Rydberg blockade on a king's graph with vacancies (54 atoms), at detuning Δ = 6

54 atoms sit on a square grid of spacing 1 (dots are empty):
  1  2  3  4  .  5  6  7
  8  9 10 11 12 13  . 14
 15 16  . 17 18  .  . 19
 20  . 21 22 23 24 25 26
  . 27 28 29 30 31 32 33
  . 34 35 36 37 38 39 40
 41 42  . 43 44 45 46 47
 48  . 49 50 51 52 53 54
A radius of 1.6 blockades 149 pairs. No such pair may be doubly excited. In units of half the Rabi frequency, H = −Σ σˣᵢ − Δk on the allowed configurations, where k counts excited atoms and Δ = 6. Bound the lowest energy E₀.

Bounds, including those on Hψ/ψ, ⟨k⟩ and the cliques' levels, are rounded outwards (lower ones down, upper ones up). Widths come from the printed bounds.

Keeping the blockade only inside the cliques {1,2,8,9}, {3,4,10,11}, {5,12,13}, {6,7,14}, {15,16,20}, {17,21,22}, {18,23,24}, {19,25,26}, {27,34}, {28,29,35,36}, {30,31,37,38}, {32,33,39,40}, {41,42,48}, {43,49,50}, {44,45,51,52}, {46,47,53,54} enlarges the space, which can only lower the energy. Each clique is then a superatom whose drive grows as √size, with lowest level −(6 + √(36 + 4×4))/2 > −6.606, −(6 + √(36 + 4×3))/2 > −6.465 and −(6 + √(36 + 4×2))/2 > −6.317, so E₀ ≥ −7×6.606 − 8×6.465 − 6.317 = −104.279. Keeping it inside the larger parts {1…27} and {28…54}, with 36,698 and 16,236 states, certified diagonalization gives E₀ ≥ −56.502 − 50.249 = −106.751.

Off-diagonal elements are ≤ 0, so E₀ ≥ min Hψ/ψ for any ψ > 0 (Barta). The N(k) configurations with k excitations leave at most F(k) atoms free to be excited. Take ψ = 1.7ᵏ. Then Hψ/ψ (last column) is lowest for an excited set that leaves the most free:
k | N | F | −k/1.7 − 6k − 1.7F ≥
0 | 1 | 54 | −91.8
1 | 54 | 51 | −93.29
2 | 1282 | 48 | −94.78
3 | 17,701 | 45 | −96.27
4 | 158,468 | 42 | −97.76
5 | 971,008 | 39 | −99.25
6 | 4,191,375 | 35 | −99.03
7 | 12,928,866 | 32 | −100.52
8 | 28,630,567 | 28 | −100.31
9 | 45,384,818 | 24 | −100.1
10 | 51,009,145 | 21 | −101.59
11 | 39,973,000 | 17 | −101.38
12 | 21,272,502 | 14 | −102.86
13 | 7,372,993 | 11 | −104.35
14 | 1,550,902 | 8 | −105.84
15 | 173,091 | 4 | −105.63
16 | 7353 | 0 | −105.42
So this ψ gives E₀ ≥ −105.84. From above, ψ = 8ᵏ weights the rows by N×64ᵏ, mostly k = 14 (3.6%), k = 15 (25.8%) and k = 16 (70.3%). The unrounded weights give ⟨k⟩ ≥ 15.660, so E₀ ≤ −(6 + 2/8)⟨k⟩ ≤ −97.87.

Now let ψ be any function of k. Barta gives E₀ ≥ −105.4 if every ratio r(k) = ψ(k+1)/ψ(k) has F(k)r(k) ≤ 105.4 − 6k − k/r(k−1). Rounding each down:
  r(0) = 105.4/54 → 1.9518
  r(1) = (105.4 − 6 − 1/1.9518)/51 → 1.9389
  r(2) = (105.4 − 12 − 2/1.9389)/48 → 1.9243
  r(3) = (105.4 − 18 − 3/1.9243)/45 → 1.9075
  then 1.8881, 1.8654, 1.8909, 1.8655, 1.8968, 1.9439, 1.9169, 1.98, 1.9528, 1.8857, 1.7469, 1.7033
and finally 105.4 − 96 − 16/1.7033 ≈ 0.0065 ≥ 0. This is a tridiagonal eigenproblem with squared off-diagonals (k+1)F(k) = 54, 102, 144, 180, 210, 234, 245, 256, 252, 240, 231, 204, 182, 154, 120, 64. Rayleigh's upper bound replaces F(k) by its mean (k+1)N(k+1)/N(k), giving 54, 95.0, 124, 143, 153, 155, 151, 142, 128, 112, 94.8, 76.6, 58.6, 41.2, 25.1, 10.9.

Barta's and Rayleigh's bounds, each optimized separately, with parameters counted after symmetry and widths relative to the 1.9 that driving provably gains below −96:
  ψ(k), from the two tridiagonal eigenvalues (16 parameters): [−105.40, −97.90], 395%
The cliques do better from below, and narrow that to [−104.279, −97.90], 336%.

Elsewhere ψ(k) gives [−11.62, −10.40] at Δ = −4, [−29.94, −23.14] at Δ = 0, [−50.07, −39.47] at Δ = 2 and [−323.17, −320.54] at Δ = 20. For large Δ the ends approach −16Δ − 64/Δ and −16Δ − 10.9/Δ.